Whole electrons as constraints: H₃SiCO as the C–O bond stretches, (7e, 6o)

The model geometry is Cs, with these bond lengths in Å: C–O 1.17; Si–C 1.93; Si–H1 1.49; Si–H2, Si–H3 1.49. Angles: O–C–Si 135°, H1–Si–C 118°, H2–Si–C 104°. Dihedrals: H2–Si–C–O −122°, H1–Si–C–O 0°. From there C–O is set to r = 1.17, 1.7, 2 and 2.3 Å, the pieces moving rigidly. At each point H is the Coulomb Hamiltonian of 7 electrons in the 6 active orbitals of a ²A′ CASSCF/cc-pVDZ solution, with 12 inner orbitals (10 a′, 2 a″) kept full. This finite model is defined by its integrals in double precision, and its lower bounds say nothing about the continuum.

The active orbitals are rotated to diagonalize their Löwdin population on one side of the bond, A (O), assigned to A if that exceeds ½, and made natural within each side. At 2.3 Å, A has orbitals 1, 2 and 3 of these (Cs labels):
1 (a′): O 2p
2 (a′): O 2p
3 (a″): O 2p
4 (a′): on C; C 2p 65%, C 2s 26%
5 (a″): C 2p
6 (a′): C 2p

E(r) is H's lowest doublet eigenvalue, in millihartree (mEh) from −403.443 hartree, and the stretching energy is E(2.3 Å) − E(1.17 Å). Do the density-matrix lower bounds share out fractions of an electron, and what does it buy to forbid that?

Energy bounds are rounded outwards (lower ones down, upper ones up). The gaps and percentages that follow come from the printed numbers.

⟨H⟩ is linear in the one- and two-electron density matrices (the moments), so its minimum under conditions that every state obeys is a lower bound, here certified in interval arithmetic. The minimizing moments are called the optimum. With annihilators a, occupations n = a†a and their total N, ⟨B†B⟩ ≥ 0 for any linear combination B of monomials aa (D), a†a† (Q) or a†a (G). For aaa (T1) or a†aa (T2), the three-electron terms cancel in ⟨B†B + BB†⟩ ≥ 0. With S_z = S = 1/2, the sum rules are ⟨X(N↑ − 4)⟩ = ⟨X(N↓ − 3)⟩ = ⟨XS₊⟩ = 0 for X = 1 or a†a.

A count K, meaning a sum of occupations with integer coefficients, has integer eigenvalues, so ⟨(K − j)(K − j − 1)⟩ ≥ 0 for every whole j. This cut is linear in the moments. It says that if ⟨K⟩ has the fractional part f, then K's variance is at least f(1 − f), where G only asks for 0.

Full CI gives a numerically exact trial state Ψ, and a stretching energy of 244.849 mEh. Each lower bound below is followed by its gap to the trial energy, as a share of that. N_A counts the active electrons on A, and is listed by its mean and variance (rounded and uncertified).
r | E ≤ | N_A in Ψ | E ≥ by DQG | its N_A | E ≥ by DQG+T1+T2 | its N_A
1.17 Å | 0.419 | 4.133, 0.700 | −2.70 (1.3%) | 4.129, 0.684 | 0.230 (0.077%) | 4.133, 0.698
1.7 Å | 146.58 | 4.200, 0.399 | 134.30 (5.0%) | 4.187, 0.352 | 144.42 (0.88%) | 4.199, 0.386
2 Å | 216.40 | 4.129, 0.235 | 201.89 (5.9%) | 4.136, 0.206 | 213.30 (1.3%) | 4.137, 0.225
2.3 Å | 245.268 | 4.050, 0.102 | 236.40 (3.6%) | 4.071, 0.102 | 243.525 (0.71%) | 4.064, 0.101
At 2.3 Å neither optimum clearly breaks the cut for N_A, but other counts can still be too sharp.

At 2.3 Å, Ψ has the leading weights |211111⟩ 0.854, |221110⟩ 0.058, |211210⟩ 0.027, |201112⟩ 0.014 (digits are occupations), and the mean occupations 1.99, 1.05, 1.01, 1.03, 0.99, 0.93. The DQG optimum has 1.88, 1.11, 1.09, 1.07, 0.97, 0.89. A search over coefficients 0 and ±1 now adds, one at a time, cuts that are violated by over 0.001 (n with no arrow counts both spins). Each line describes the optimum under the cuts above it, only the first few are shown, and a sum marked ≈ was taken before rounding. From DQG, each line's cut is the best of up to six tried.

From DQG, where E ≥ 236.40:
K = n₃ + n₅ has the mean 1.089 + 0.973 ≈ 2.062 and, from its terms' variances and covariances, the variance 0.085 + 0.035 + 2(−0.045) ≈ 0.031, below 0.062×0.938 = 0.058 (in Ψ, 2.000 and 0.002). Imposing ⟨(K − 2)(K − 3)⟩ ≥ 0 gives E ≥ 236.48, with 0.9% of the gap closed.
K = n₁ + n₃ + n₅ has the mean 3.940 and the variance 0.034, below 0.940×0.060 = 0.056 (in Ψ, 3.990 and 0.012). Imposing ⟨(K − 3)(K − 4)⟩ ≥ 0 gives E ≥ 236.55, with 1.7% of the gap closed so far.

At 1.7 Å, the orbitals are 1 [O 2p, a′], 2 [O 2p, a″], 3 [O 2p, a′], 4 [on C, a′], 5 [on C, a′] and 6 [C 2p, a″], with the first 3 on A. Ψ has the leading weights |211111⟩ 0.360, |212101⟩ 0.148, |121210⟩ 0.077, |221110⟩ 0.076, and the mean occupations 1.79, 1.24, 1.17, 1.26, 0.78, 0.76. The DQG optimum has 1.76, 1.25, 1.18, 1.26, 0.78, 0.77.

From DQG, where E ≥ 134.30:
K = n₂ + n₆ has the mean 2.0217 and the variance 0.0124, below 0.0217×0.9783 = 0.0212 (in Ψ, 2.0042 and 0.0130). Imposing ⟨(K − 2)(K − 3)⟩ ≥ 0 gains next to nothing.

The lower bounds after a few rounds of such cuts, with the share of each gap that the cut for N_A alone closes, and that all of them close (– if the search found none violated by over 0.001 at the start, or there was no gap):
r | DQG and cuts | N_A alone | all cuts | DQG+T1+T2 and cuts | N_A alone | all cuts
1.17 Å | −2.70 (1.3%) | – | – | 0.230 (0.077%) | – | –
1.7 Å | 134.32 (5.0%) | – | 0.2% | 144.42 (0.88%) | – | –
2 Å | 202.09 (5.8%) | – | 1.4% | 213.30 (1.3%) | – | –
2.3 Å | 236.57 (3.6%) | – | 1.9% | 243.525 (0.71%) | – | –

At 2.3 Å, DQG with cuts (8.8 s, the whole search included) is still looser than DQG+T1+T2 without (4.8 s). In this orbital space the stretching energy is at least 236.40 − 0.419 = 235.981 mEh by DQG, and at least 243.525 − 0.419 = 243.106 by DQG+T1+T2.